How many s, p, d, f and g electrons does Re²¹⁺ have?

Re²¹⁺ (xenon-like rhenium) has 54 electrons and a fixed nucleus, with H = Σᵢ(−½∇ᵢ² − 75/rᵢ) + W (continuum, nonrelativistic, atomic units), where W sums 1/rᵢⱼ over 1431 pairs. Let n count the electrons with orbital angular momentum l. Bound ⟨n⟩ in an exact ground state, of energy E.

Bounds are rounded outwards (lower ones down, upper ones up). The gap and percentages come from the printed numbers.

The Hartree–Fock determinant [Kr] 4d¹⁰ 4f⁸ ⁷F gives E ≤ −15610. So for any number t, a lower bound L on H + tn gives, in the ground state, t⟨n⟩ ≥ L − E ≥ L + 15610. Smearing the 54 electrons to Gaussians of width s lowers their repulsion, and their difference from a screening charge (charges q shaped like exp(−r²/a²)) has a positive Coulomb energy. Dropping that square gives Onsager's inequality W ≥ Σᵢu(rᵢ) − D, with u(r) = maxₛ[Σq erf(r/√(a² + s²))/r − 1/(√(2π)s)] and D = ΣΣqq′/√(π(a² + a′²)). That leaves independent electrons, whose lowest levels we add up. At t = 0, (q, a) = (1.7, 0.019), (5.8, 0.056), (15.6, 0.14), (30.7, 0.39) gives D ≤ 4999.89 (the unrounded sum of self-energies near 60.7, 240, 693, 964 and cross terms near 188, 212, 151, 677, 510, 1304). At a few radii, with one term for each Gaussian and the smeared electron's self-energy last, adding the terms as rounded:

r | best s | u(r) | screened charge 75 − ru
0.01 | 0.013 | 78 + 113 + 125 + 89 − 31 = 374 | 71.3
0.02 | 0.016 | 63 + 108 + 124 + 89 − 25 = 359 | 67.8
0.05 | 0.025 | 33.2 + 87.1 + 118.9 + 88.2 − 16.0 = 311.4 | 59.4
0.1 | 0.039 | 17.0 + 55.8 + 104.4 + 86.5 − 10.2 = 253.5 | 49.7
0.2 | 0.066 | 8.5 + 29.0 + 72.7 + 80.7 − 6.0 = 184.9 | 38.0
0.5 | 0.15 | 3.40 + 11.60 + 31.18 + 55.84 − 2.66 = 99.36 | 25.3
1 | 0.37 | 1.70 + 5.80 + 15.59 + 30.44 − 1.08 = 52.45 | 22.6

Lower bounds on the filled levels of −½∇² − 75/r + u are 1s² −2454.22, 2s² −427.17, 2p⁶ −412.09, 3s² −116.51, 3p⁶ −109.24, 3d¹⁰ −95.32, 4s² −40.51, 4p⁶ −37.34, 4d¹⁰ −31.42, 4f⁸ −23.58, so E ≥ −10884.88 − 4999.89 ≥ −15885. That gap, 275 or 1.8% of the upper bound's size, gets divided by t, so t can't be small, while a large t distorts the atom.

The term tn shifts every level of one l by t, so t > 0 bounds the count from below and t < 0 from above. Each time the screening is refitted and the levels are refilled. An l that the determinant leaves empty is only lowered. The table has the best t tried from a round series, and, if that gives information, a smaller and a larger one.

l | t | L | count
s | 150 | −15064 | ≥ 3.6
s | 300 | −14464 | ≥ 3.8
s | 700 | −13439 | ≥ 3.1
s | −20 | −16092 | ≤ 24.1
s | −50 | −16628 | ≤ 20.4
s | −100 | −18139 | ≤ 25.3
p | 50 | −15202 | ≥ 8.1
p | 100 | −14624 | ≥ 9.8
p | 200 | −14021 | ≥ 7.9
p | −15 | −16206 | ≤ 39.8
p | −30 | −16609 | ≤ 33.3
p | −70 | −18054 | ≤ 35.0
d | 30 | −15485 | ≥ 4.1
d | 70 | −15085 | ≥ 7.5
d | 150 | −14849 | ≥ 5.0
d | −20 | −16370 | ≤ 38.0
d | −50 | −17345 | ≤ 34.7
d | −100 | −19145 | ≤ 35.4
f | 5000 | −15833 | ≥ −0.1 (no information)
f | −15 | −16048 | ≤ 29.2
f | −30 | −16318 | ≤ 23.6
f | −70 | −17354 | ≤ 25.0
g | −15 | −15889 | ≤ 18.6
g | −30 | −16034 | ≤ 14.2
g | −70 | −16976 | ≤ 19.6

With the s levels lowered by 50, (q, a) = (4.5, 0.031), (17.2, 0.12), (18, 0.34), (12.9, 2.4) gives D ≤ 3832.82 and, per electron, the lower bounds 1s² −2533.83, 2s² −505.84, 2p⁶ −440.69, 3s² −192.92, 3p⁶ −135.76, 3d¹⁰ −122.33, 4s² −110.84, 5s² −81.98, 6s² −68.94, 7s² −62.08, 8s² −58.19, 4p⁶ −57.68, 9s² −55.87, 10s² −54.42, 11s² −53.46, 12s² −52.79, 13s² −52.29, so H + tn ≥ −12794.98 − 3832.82 ≥ −16628. Compared with t = 0, the filling has 2 more in 5s, 2 more in 6s, 2 more in 7s, 2 more in 8s, 2 more in 9s, 2 more in 10s, 2 more in 11s, 2 more in 12s and 2 more in 13s, with 10 fewer in 4d and 8 fewer in 4f. Hence the s count is ≤ (−16628 + 15610)/(−50) ≤ 20.4.

With the p levels lowered by 30, (q, a) = (3.5, 0.027), (13.9, 0.1), (20.4, 0.27), (15.7, 0.82) gives D ≤ 4417.08 and, per electron, the lower bounds 1s² −2468.99, 2p⁶ −456.24, 2s² −441.28, 3p⁶ −152.37, 3s² −129.57, 3d¹⁰ −108.66, 4p⁶ −76.54, 5p⁶ −52.24, 4s² −49.72, 6p⁶ −42.79, 4d⁶ −40.70, so H + tn ≥ −12191.00 − 4417.08 ≥ −16609. Compared with t = 0, the filling has 6 more in 5p and 6 more in 6p, with 4 fewer in 4d and 8 fewer in 4f. Hence the p count is ≤ (−16609 + 15610)/(−30) ≤ 33.3.

With the f levels lowered by 30, (q, a) = (2.2, 0.022), (8.2, 0.069), (25.5, 0.21), (17.7, 0.65) gives D ≤ 4616.09 and, per electron, the lower bounds 1s² −2467.35, 2s² −437.65, 2p⁶ −422.96, 3s² −124.03, 3p⁶ −116.94, 3d¹⁰ −103.47, 4f¹⁴ −59.18, 4s² −46.16, 5f¹⁰ −44.81, so H + tn ≥ −11701.10 − 4616.09 ≥ −16318. Compared with t = 0, the filling has 6 more in 4f and 10 more in 5f, with 6 fewer in 4p and 10 fewer in 4d. Hence the f count is ≤ (−16318 + 15610)/(−30) ≤ 23.6.

Taking the best rows, and that each count lies between 0 and 54:

l | determinant | certified
s | 2 + 2 + 2 + 2 | 3.8 to 20.4
p | 6 + 6 + 6 | 9.8 to 33.3
d | 10 + 10 | 7.5 to 34.7
f | 8 | 0.0 to 23.6
g | 0 | 0.0 to 14.2

The lower bounds account for 21.1 of the 54 electrons, or 39%. The table shows a positive mean count for s, p and d, and leaves that open for f and g.